Four estimates tested against bounds for the Bose–Hubbard model on a Möbius ladder of four rungs

The bonds ⟨ij⟩ are 1–2, 1–5, 1–8, 2–3, 2–6, 3–4, 3–7, 4–5, 4–8, 5–6, 6–7, 7–8. N bosons have H = −Σ t(bᵢ†bⱼ + bⱼ†bᵢ) + Σ U nᵢ(nᵢ − 1)/2. On which side of the lowest eigenvalue E₀ do the usual estimates from three moments of a state φ fall?
  (a) N = 3; t = 1; U = −2; φ is built from a configuration of lowest energy
  (b) N = 3; t = 1; U = −1; φ is spread over all configurations

Bounds are rounded outwards (lower ones down, upper ones up), while estimates and Ritz values are rounded to the nearest. Percentages come from the rounded numbers as printed.

(a) Use the symmetric wavefunction ψ of the N positions, labelled by the sites' occupations. A hop from a site with n bosons then carries a factor n. No off-diagonal element is positive, so by Perron–Frobenius some ground state is nonnegative and has every symmetry. Up to the site permutations (1 2 3 4 5 6 7 8) and (1 3)(4 8)(5 7), the amplitudes (with their weights) are ψ₁ on 30000000 (8), ψ₂ on 21000000 (48), ψ₃ on 20100000 (48), ψ₄ on 20010000 (48), ψ₅ on 20001000 (24), ψ₆ on 11100000 (48), ψ₇ on 11010000 (96), ψ₈ on 11001000 (96), ψ₉ on 10101000 (48), ψ₁₀ on 10100100 (48). The weight w counts the configurations that share an amplitude, times N!/Π nᵢ!. H is symmetric for the squared norm Σ wψ², and ⟨H⟩ = Σ wψ(Hψ)/Σ wψ². On the amplitudes, H acts as
  (Hψ)₁ = −6ψ₁ − 6ψ₂ − 3ψ₅
  (Hψ)₂ = −ψ₁ − 4ψ₂ − ψ₃ − ψ₄ − 2ψ₆ − 2ψ₈
  (Hψ)₃ = −ψ₂ − 3ψ₃ − ψ₄ − 2ψ₆ − 2ψ₇ − 2ψ₉
  (Hψ)₄ = −ψ₂ − ψ₃ − 2ψ₄ − ψ₅ − 2ψ₇ − 4ψ₈
  (Hψ)₅ = −ψ₁ − 2ψ₄ − 4ψ₅ − 4ψ₈
  (Hψ)₆ = −2ψ₂ − 2ψ₃ − 4ψ₇ − ψ₁₀
  (Hψ)₇ = −ψ₃ − ψ₄ − 2ψ₆ − 2ψ₇ − ψ₈ − ψ₉ − ψ₁₀
  (Hψ)₈ = −ψ₂ − 2ψ₄ − ψ₅ − ψ₇ − 2ψ₈ − ψ₉ − ψ₁₀
  (Hψ)₉ = −2ψ₃ − 2ψ₇ − 2ψ₈ − ψ₉ − 2ψ₁₀
  (Hψ)₁₀ = −ψ₆ − 2ψ₇ − 2ψ₈ − 2ψ₉ − 2ψ₁₀

φ = (1, 0, 0, 0, 0, 0, 0, 0, 0, 0) has Hφ = (−6, −1, 0, 0, −1, 0, 0, 0, 0, 0) and H²φ = (45, 10, 1, 2, 10, 2, 0, 2, 0, 0). Its means of H, H² and H³ are −48/8, 360/8, −2880/8, so its energy is η = −6, with variance σ² = 9 and third central moment κ = 18. In the span of φ and Hφ, the Ritz values are η + y ± √(y² + σ²) with y = κ/(2σ²), here −5 ± √(1 + 9) ≈ −8.162, −1.838, and φ's squared overlap with the lower state is p = [1 + y/√(y² + σ²)]/2 ≈ 0.658.

For any positive ψ, the lowest level is a weighted average of the entry-by-entry ratios Hψ/ψ, as the overlap of ψ with that nonnegative ground state shows. So the least ratio is a lower bound (Barta), while ⟨H⟩ is an upper bound. ψ = (47, 22, 16, 17, 22, 14, 12, 14, 12, 11) gives Hψ = (−480, −224, −163, −174, −225, −135, −122, −141, −118, −112), with ratios of about −10.21, −10.18, −10.19, −10.24, −10.23, −9.64, −10.17, −10.07, −9.83, −10.18. The least gives E₀ ≥ −174/17 ≥ −10.2353, and ⟨H⟩ = (−180480 − 236544 − 125184 − 141984 − 118800 − 90720 − 140544 − 189504 − 67968 − 59136)/(17672 + 23232 + 12288 + 13872 + 11616 + 9408 + 13824 + 18816 + 6912 + 5808) ≤ −10.1227.

Hence −10.2353 ≤ E₀ ≤ −10.1227, a gap of 2.7% of the trial energy's depth below the best unsymmetrized configuration (at −6). Numerically (uncertified) E₀ ≈ −10.1262, so the lower bound has 97% of the slack.

Set against that enclosure, the estimates from φ (with the Ritz values and p unrounded) are
  Weinstein, η − σ: −9.000, above E₀
  Temple, η − σ²/(β − η) with the upper Ritz value for β: −8.162, above E₀
  Davidson, which multiplies the lower Ritz value's gain on η by 2 − p: −8.902, above E₀
  connected moments, η − σ⁴/κ: −10.500, below E₀
Temple's formula has returned the lower Ritz value, an upper bound: it needs a β that is at most the second level. Weinstein's interval η ± σ always holds some level, but here not the lowest.

(b) Now
  (Hψ)₁ = −3ψ₁ − 6ψ₂ − 3ψ₅
  (Hψ)₂ = −ψ₁ − 3ψ₂ − ψ₃ − ψ₄ − 2ψ₆ − 2ψ₈
  (Hψ)₃ = −ψ₂ − 2ψ₃ − ψ₄ − 2ψ₆ − 2ψ₇ − 2ψ₉
  (Hψ)₄ = −ψ₂ − ψ₃ − ψ₄ − ψ₅ − 2ψ₇ − 4ψ₈
  (Hψ)₅ = −ψ₁ − 2ψ₄ − 3ψ₅ − 4ψ₈
  (Hψ)₆ = −2ψ₂ − 2ψ₃ − 4ψ₇ − ψ₁₀
  (Hψ)₇ = −ψ₃ − ψ₄ − 2ψ₆ − 2ψ₇ − ψ₈ − ψ₉ − ψ₁₀
  (Hψ)₈ = −ψ₂ − 2ψ₄ − ψ₅ − ψ₇ − 2ψ₈ − ψ₉ − ψ₁₀
  (Hψ)₉ = −2ψ₃ − 2ψ₇ − 2ψ₈ − ψ₉ − 2ψ₁₀
  (Hψ)₁₀ = −ψ₆ − 2ψ₇ − 2ψ₈ − 2ψ₉ − 2ψ₁₀

φ = (1, 1, 1, 1, 1, 1, 1, 1, 1, 1) has Hφ = (−12, −10, −10, −10, −10, −9, −9, −9, −9, −9) and H²φ = (126, 98, 94, 94, 98, 85, 83, 85, 83, 81). Its means of H, H² and H³ are −4800/512, 45168/512, −425616/512, so η = −75/8, with σ² = 21/64 and κ = 123/64. The Ritz values are −361/56 ± √(1681/196 + 21/64) ≈ −9.430, −3.462, and p ≈ 0.991.

ψ = (60, 43, 38, 39, 43, 35, 33, 35, 33, 32) gives Hψ = (−567, −406, −360, −369, −407, −326, −313, −332, −309, −301), with ratios of about −9.45, −9.44, −9.47, −9.46, −9.47, −9.31, −9.48, −9.49, −9.36, −9.41. The least gives E₀ ≥ −332/35 ≥ −9.4858, and ⟨H⟩ = (−272160 − 837984 − 656640 − 690768 − 420024 − 547680 − 991584 − 1115520 − 489456 − 462336)/(28800 + 88752 + 69312 + 73008 + 44376 + 58800 + 104544 + 117600 + 52272 + 49152) ≤ −9.4436.

Hence −9.4858 ≤ E₀ ≤ −9.4436, a gap of 0.65% of the trial energy's depth below the best unsymmetrized configuration (at −3). Numerically E₀ ≈ −9.4440, so the lower bound has over 99% of the slack.

Set against that enclosure, the estimates from φ (with the Ritz values and p unrounded) are
  Weinstein: −9.948, below E₀
  Temple: −9.430, above E₀
  Davidson: −9.431, above E₀
  connected moments: −9.431, above E₀